The transverse-field Ising model on a gyroelongated square pyramid, at Γ = 0.5

With Pauli matrices on 9 sites, H = C − Γ Σ Xᵢ and C = Σ J ZᵢZⱼ over 20 bonds:
J = 2 on 5–6, 5–8, 6–7, 7–8
J = −1 on 1–2, 1–4, 1–5, 1–6, 1–9, 2–3, 2–6, 2–7, 2–9, 3–4, 3–7, 3–8, 3–9, 4–5, 4–8, 4–9
Bound the lowest energy E₀.

Bounds are rounded outwards (lower ones down, upper ones up), and the values g(b) are rounded down before they are summed. Errors come from the printed bounds.

C is least, −16, in 4 configurations, such as {5,7} down, which frustrates 1–5, 2–7, 3–7, 4–5. So −16 − 9×0.5 = −20.5 ≤ E₀ ≤ −16. Give each site half of its bonds' energy, of size at most ½Σ|J|. Xᵢ anticommutes with that, so E₀ ≥ −√(0.5² + 2²) − 4×√(0.5² + 2.5²) − 4×√(0.5² + 3²) ≥ −24.426. That ignores frustration. Sharing out only 0.15C, and bounding the rest by C's minimum, E₀ ≥ −0.85×16 − √(0.5² + 0.3²) − 4×√(0.5² + 0.375²) − 4×√(0.5² + 0.45²) ≥ −19.374.

No off-diagonal element is positive, so E₀ ≥ min Hψ/ψ over configurations, for any ψ > 0 (Barta). Take ψ = r^(C/2) with r = 0.662. If flipping site i raises C by 2bᵢ, then Hψ/ψ = Σ g(bᵢ) with g(b) = −b/2 − 0.5×0.662ᵇ, which is at least −3.043 at b = 6, −2.564 at 5, −2.097 at 4, −1.646 at 3, −1.22 at 2, −0.831 at 1, −0.5 at 0, −0.256 at −1, −0.141 at −2, −0.224 at −3, −0.604 at −4, −1.433 at −5, −2.941 at −6. The worst configuration at each value of C:
C | configurations | down spins of the worst | Hψ/ψ
−16 | 4 | {5,7} | 2g(6) + g(4) + 4g(3) + 2g(2) ≥ −17.207
−12 | 8 | {5} | 2g(5) + g(4) + 2g(3) + 3g(2) + g(−2) ≥ −14.318
−10 | 16 | {1,5,7} | g(6) + 2g(4) + g(3) + 2g(2) + 2g(1) + g(−3) ≥ −13.209
−8 | 30 | {} | 4g(5) + g(4) + 4g(−2) ≥ −12.917
−6 | 40 | {1,5} | g(5) + g(4) + g(3) + 2g(2) + g(1) + g(0) + g(−2) + g(−3) ≥ −10.443
−4 | 56 | {5,6,7} | g(6) + g(4) + 2g(3) + 2g(1) + 2g(−2) + g(−6) ≥ −13.317
−2 | 72 | {2,5} | 2g(3) + 3g(2) + g(1) + g(0) + g(−4) + g(−5) ≥ −10.32
0 | 42 | {1…8} | 4g(3) + 4g(−2) + g(−4) ≥ −7.752
2 | 80 | {1} | g(5) + 2g(3) + g(2) + 2g(−2) + 2g(−4) + g(−5) ≥ −9.999
4 | 88 | {1…5} | g(6) + 2g(1) + 2g(−1) + 2g(−2) + g(−4) + g(−6) ≥ −9.044
6 | 32 | {1,2,3,5} | g(4) + g(0) + 3g(−1) + 2g(−2) + g(−3) + g(−6) ≥ −6.812
8 | 18 | {5,6,7,8} | g(4) + 4g(1) + 4g(−6) ≥ −17.185
10 | 8 | {1,5,6,7,8} | g(2) + g(1) + 3g(−1) + 2g(−4) + 2g(−6) ≥ −9.909
12 | 8 | {1,3} | 2g(1) + g(0) + 4g(−4) + 2g(−5) ≥ −7.444
14 | 8 | {1,2,3} | g(1) + g(−1) + g(−2) + 2g(−3) + 2g(−4) + 2g(−6) ≥ −8.766
16 | 2 | {1,2,3,4} | 4g(−1) + g(−4) + 4g(−6) ≥ −13.392
So Barta's bound is E₀ ≥ −17.207.

The eigenvector certifies −16.37002 ≤ E₀ ≤ −16.37001. It has mean X ≈ 0.17, and weight ≈ 0.93 on the 4 minima of C. Optimized Barta and Rayleigh bounds, with sizes counted after symmetry, and errors from that upper end relative to the 0.37001 that it gains below −16:
  log ψ ∝ C (1 parameter): −17.199 (224%) and −16.293 (21%)
  a weight per bond (4 parameters): −16.593 (60%) and −16.316 (15%)
  + ZᵢZⱼ at distance 2 (8 parameters): −16.414 (12%) and −16.352 (4.9%)
  + any function of each bᵢ (16 parameters): −16.3755 (1.5%) and −16.3657 (1.2%)
Minimizing ⟨H⟩ subject only to ⟨O†O⟩ ≥ 0 needs no enumeration. It gives −17.401 (279%; 27 moments) with O spanned by 1 and single Paulis, −16.577 (56%; 66 moments) with bond ZZ too and −16.37097 (0.26%; 426 moments, 0.6 s) with all bond strings.

The two simple lower bounds at other fields, each retuned, with wC shared out among the sites and the rest bounded by C's minimum:
Γ | w | anticommutation ≥ | r | Barta ≥ | E₀ ≤
0.25 | 0.1 | −17.70 | 0.59 | −16.44 | −16.09
1 | 0.35 | −22.74 | 0.742 | −19.38 | −17.54
3 | 1 | −36.20 | 0.8661 | −32.52 | −29.86
10 | 1 | −93.20 | 0.9525 | −91.90 | −90.80